The saturation field of the Hubbard model on the square lattice

Spin-½ electrons move on an infinite two-dimensional lattice. The bond vectors, in the lattice basis, are (1,0), (0,1). Each site has four bonds.

  H = −Σ_bonds t T_ij + Σ_sites U d_i,

with T_ij = Σ_σ (c†_iσ c_jσ + h.c.), n_i = n_i↑ + n_i↓ and d_i = n_i↑ n_i↓. Here t = 1 and U = 6. There is n = 1 electron per site. A field adds −ω times the total Sᶻ. What is the least ω = ω_c at which the state with all spins up is a ground state?

Bounds are rounded outwards (lower ones down, upper ones up), and Lanczos's values of Δ up; a tiny safety margin can shift even round values. Percentages come from the printed bounds.

A lower bound on ω_c. The polarized state cannot hop, and is an eigenstate of H with energy 0 per site. If one flipped spin changes H by Δ, a dilute gas of them wins for ω < −Δ. Apply S⁻_i, summed over the cells R with phase exp(ik·R) at k = (π, π). Lanczos's recursion from this state has the diagonal elements 0, 6, 6, 6, 6 and squared couplings 16, 20, 15.2, 1636/95. Two vectors give Δ = 3 − √(9 + 16) ≤ −2.0000, and further ones −2.5671, −2.7279 and −2.7876.
A larger basis has every configuration, up to translation, that H reaches in a few steps from a flip within one site. With 145 of them, the lowest Δ is about 0.000 at k = (0, 0), −0.633 at (0, π/2), −1.211 at (0, π), −0.683 at (π/3, π/3), −2.107 at (2π/3, 2π/3), −2.070 at (π, π/2) and −2.823 at (π, π). At k = (π, π) the proved bounds are:
steps | configurations | ω_c is at least
1 | 5 | 2.0000
2 | 13 | 2.5671
3 | 25 | 2.7353
4 | 41 | 2.7916
6 | 85 | 2.8194
9 | 181 | 2.8238
12 | 313 | 2.8241
The flip can also fall apart. A hole at k = (π, π) changes H by at most −4.0000, and a distant down electron at k = (0, 0) by at most 2.0000, so ω_c ≥ 2, which is no better.

An upper bound. Spread the terms of one cell of H − ωSᶻ − μ Σ n_i over equivalent places in a cluster operator h. The whole is then a positive sum of symmetric copies of h, so if all spins up is lowest in each, it is an exact ground state. The table has the least ω for which this was proved, with each type of term's total shared equally and with the shares optimized. Sites are named by position, so 10 is the site at (1,0).
row | sites | bonds | equal weights | optimized | excess over 2.8241 | seconds
(a) | 00 01 | 1 | 5.545 | 5.545 | 96% | <0.1
(b) | 00 01 10 | 2 | 5.461 | 4.745 | 68% | <0.1
(c) | 00 01 10 11 | 4 | 4.383 | 4.383 | 55% | <0.1
(d) | 00 01 02 11 | 3 | 5.947 | 4.298 | 52% | 0.1
(e) | 00 01 02 10 11 | 5 | 4.781 | 4.071 | 44% | 0.3
(f) | 01 10 11 12 21 | 4 | 6.543 | 4.001 | 42% | 0.1
(g) | 00 01 02 10 11 12 | 7 | 4.311 | 3.888 | 38% | 0.6
(h) | 01 02 10 11 12 21 | 6 | 5.317 | 3.838 | 36% | 1
(i) | 00 01 02 10 11 12 21 | 8 | 4.795 | 3.713 | 31% | 3

Row (a), with sites numbered from 1 as listed, has bonds 12. At ω = 5.55 and μ = 1.232, take
  h = −2 T_12 + 6(d_1 + d_2)/2 − 1.232(n_1 + n_2)/2 − 5.55(Sᶻ_1 + Sᶻ_2)/2.
All spins up has −4.007. With Sᶻ lower by ½, 1, 3/2, … the lowest levels exceed that by about 0.004, 0.003, 2.78, 5.55. So ω_c ≤ 5.55. The table's 5.545 has a separate certificate, not shown, with less rounded coefficients.

Row (b) has bonds 12 13. At ω = 4.75 and μ = 3.333, take
  h = −2(T_12 + T_13)/2 + 4.372 d_1 + 1.628(d_2 + d_3)/2 − 2.297 n_1 − 1.036(n_2 + n_3)/2 − 2.374 Sᶻ_1 − 2.376(Sᶻ_2 + Sᶻ_3)/2.
All spins up has −5.708. The levels exceed that by about 0.23, 0.002, 0.66, 1.08, 3.51, 4.75. So ω_c ≤ 4.75. The table's 4.745 has a separate certificate.

Row (g) has bonds 12 14 23 25 36 45 56. At ω = 3.89 and μ = 3.333, take
  h = −1.228(T_12 + T_23 + T_45 + T_56)/4 − 0.141(T_14 + T_36)/2 − 0.631 T_25 + 1.525(d_1 + d_3 + d_4 + d_6)/4 + 4.475(d_2 + d_5)/2 − 0.985(n_1 + n_3 + n_4 + n_6)/4 − 2.348(n_2 + n_5)/2 − 1.46(Sᶻ_1 + Sᶻ_3 + Sᶻ_4 + Sᶻ_6)/4 − 2.43(Sᶻ_2 + Sᶻ_5)/2.
All spins up has −5.278. The levels exceed that by about 0.06, 0.0004, 0.18, 0.26, 0.47, 0.56, 0.79, 0.94, 1.62, 1.89, 3.31, 3.89. So ω_c ≤ 3.89. The table's 3.888 has a separate certificate.

Row (h) has bonds 12 14 25 34 45 46. At ω = 3.85 and μ = 3, take
  h = −0.13(T_12 + T_25)/2 − 1.017(T_14 + T_45)/2 − 0.853(T_34 + T_46)/2 + 1.519(d_1 + d_5)/2 − 0.083 d_2 + 0.911(d_3 + d_6)/2 + 3.653 d_4 − 0.759(n_1 + n_5)/2 + 0.042 n_2 − 0.456(n_3 + n_6)/2 − 1.827 n_4 − 1.112(Sᶻ_1 + Sᶻ_5)/2 − 0.13 Sᶻ_2 − 0.815(Sᶻ_3 + Sᶻ_6)/2 − 1.793 Sᶻ_4.
All spins up has −4.925. The levels exceed that by about 0.0008, 0.002, 0.04, 0.13, 0.40, 0.50, 0.81, 0.93, 1.27, 1.40, 3.31, 3.85. So ω_c ≤ 3.85. The table's 3.838 has a separate certificate.

Row (i) is best, and equal weights reach only 4.311. Result: 2.8241 ≤ ω_c ≤ 3.713. So no larger complex can lie more than 0.8889 per flip below the best of the trial states. The upper bound comes from row (i), by a separate certificate that is not shown.